Ground-state bootstrap of a Kerr oscillator and one linear mode with one-photon driving

Bosonic modes a and b have, with no cut-off on the number of quanta,
  H = a†²a² − 3a†a − 0.5(a† + a) + 2b†b − 0.25(a†b + b†a).
Bound its lowest eigenvalue E₀ on both sides.

Bounds, including derived ones, are rounded outwards (lower ones down, upper ones up). Widths and growth factors come from the printed numbers.

Means are taken in a ground state, averaged over complex conjugation, so they are real. The equations of motion are
  [a, H] = 2a†a² − 3a − 0.25b − 0.5
  [b, H] = −0.25a + 2b
Stationarity, ⟨[O, H]⟩ = 0, gives
  O = a: 2⟨a†a²⟩ − 3⟨a⟩ − 0.25⟨b⟩ − 0.5 = 0
  O = b: −0.25⟨a⟩ + 2⟨b⟩ = 0
  O = a²: 4⟨a†a³⟩ − 4⟨a²⟩ − 0.5⟨ab⟩ − ⟨a⟩ = 0
  O = a†b: −2⟨a†b†a²⟩ − 0.25⟨a†a⟩ + 5⟨b†a⟩ + 0.25⟨b†b⟩ + 0.5⟨b⟩ = 0
  O = ab: 2⟨a†a²b⟩ − 0.25⟨a²⟩ − ⟨ab⟩ − 0.25⟨b²⟩ − 0.5⟨b⟩ = 0
No operator lowers the ground energy, so ⟨O†[H, O]⟩ ≥ 0:
  O = a: −2⟨a†²a²⟩ + 3⟨a†a⟩ + 0.25⟨b†a⟩ + 0.5⟨a⟩ ≥ 0
  O = a†: 2⟨a†²a²⟩ + ⟨a†a⟩ − 0.25⟨b†a⟩ − 0.5⟨a⟩ − 3 ≥ 0
  O = b: 0.25⟨b†a⟩ − 2⟨b†b⟩ ≥ 0
  O = b†: −0.25⟨b†a⟩ + 2⟨b†b⟩ + 2 ≥ 0
  O = a†a: 0.25⟨b†a⟩ + 0.5⟨a⟩ ≥ 0
  O = a†b: 2⟨a†²b†a²b⟩ + 0.25⟨a†b†a²⟩ − ⟨a†b†ab⟩ − 0.25⟨b†²ab⟩ − 0.5⟨b†ab⟩ + 0.25⟨b†a⟩ − 5⟨b†b⟩ ≥ 0

For a short certificate, H equals −4.96 + v†Gv, where the positive pivots of G's Gaussian elimination show that it is a sum of squares:
  v = (b, a†a, b†, a, a†, 1), G = [1.99157, −0.073, 0, −0.235, −0.021, 0.16; −0.073, 1, 0.073, 0.239, −0.239, −2.13; 0, 0.073, 0.00843, 0.021, −0.015, −0.16; −0.235, 0.239, 0.021, 0.166, 0, −0.667; −0.021, −0.239, −0.015, 0, 0.094, 0.406; 0.16, −2.13, −0.16, −0.667, 0.406, 4.85757], pivots ≈ 2.0, 1.0, 0.0031, 0.080, 0.0032, 0.018
So E₀ ≥ −4.96.

By themselves, squares O†O with O above weight 2 add nothing, since their leading terms can't cancel. They count in the rows that impose both ⟨O†O⟩ ≥ 0 and ⟨O†[H, O]⟩ ≥ 0. The weights are 1 for a and 2 for b. The table has the least and greatest ⟨H⟩ that the constraints allow, for all O up to a weight, from exactly checked semidefinite duals. The width between them is relative to 1.26, the best upper bound's gain over the best coherent state, whose energy is about −3.567.

constraints | free moments | lower | upper | width | seconds
squares only | 16 | −4.849 | none | — | 0.02
both, weight 2 | 14 | −4.849 | −2.65 | 1.7 | 0.05
both, weight 3 | 33 | −4.82710 | −4.783 | 0.035 | 0.1
both, weight 4 | 60 | −4.82656049 | −4.82656033 | 1.3×10⁻⁷ | 0.9

A trial state with 30 oscillator states a mode gives E₀ ≤ −4.82656047. With constraints left out at weight 3, each bound's distance from the opposite end of the best interval, [−4.82656049, −4.82656047], grows by the factor in brackets:

restriction | lower | upper
O above weight 2 only annihilates | −4.837 (×19) | −2.89 (×44)
O above weight 2 has at most one creation operator | −4.8299 (×6.2) | −3.77 (×24)
no O above weight 2 mixes modes | −4.8297 (×5.8) | −4.755 (×1.6)
⟨O†[H, O]⟩ ≥ 0 only to weight 2, stationarity kept | −4.8321 (×10) | −3.27 (×36)
⟨O†O⟩ only to weight 2 | −4.8319 (×9.9) | −4.746 (×1.8)

With ⟨H⟩ at most the trial state's energy, the constraints bound other means, beside uncertified values.

mean of | certified at weight 3 | an optimum with squares only
a†a | [2.1211, 2.1306] | 2.13
b†b | [0.02406, 0.02444] | 0.028
a†²a² | [2.742, 2.774] | 2.73
a† + a | [2.284, 2.301] | 2.27
a†² + a² | [1.4629, 1.4701] | 1.31
a†b + b†a | [0.4348, 0.4393] | 0.47
a†b† + ab | [0.2397, 0.2419] | 0.26
a†b†ab | [0.039, 0.094] | not fixed

The best coherent state, rounded to a = 1.3 and b = 0.2, gives E₀ ≤ −3.563. On the Fock states |1, 0⟩, |2, 0⟩, |2, 1⟩, |3, 0⟩, |4, 0⟩,
  H = [−3, −0.5√2, 0, 0, 0; −0.5√2, −4, 0, −0.5√3, 0; 0, 0, −2, −0.25√3, 0; 0, −0.5√3, −0.25√3, −3, −1; 0, 0, 0, −1, 0],
and the vector (0.4, 1, 0.09, 0.58, 0.12) gives E₀ ≤ −4.779. The ratio ⟨a†²a²⟩/⟨a†a⟩² is in [0.604, 0.617], so the number distribution is narrower than Poisson's.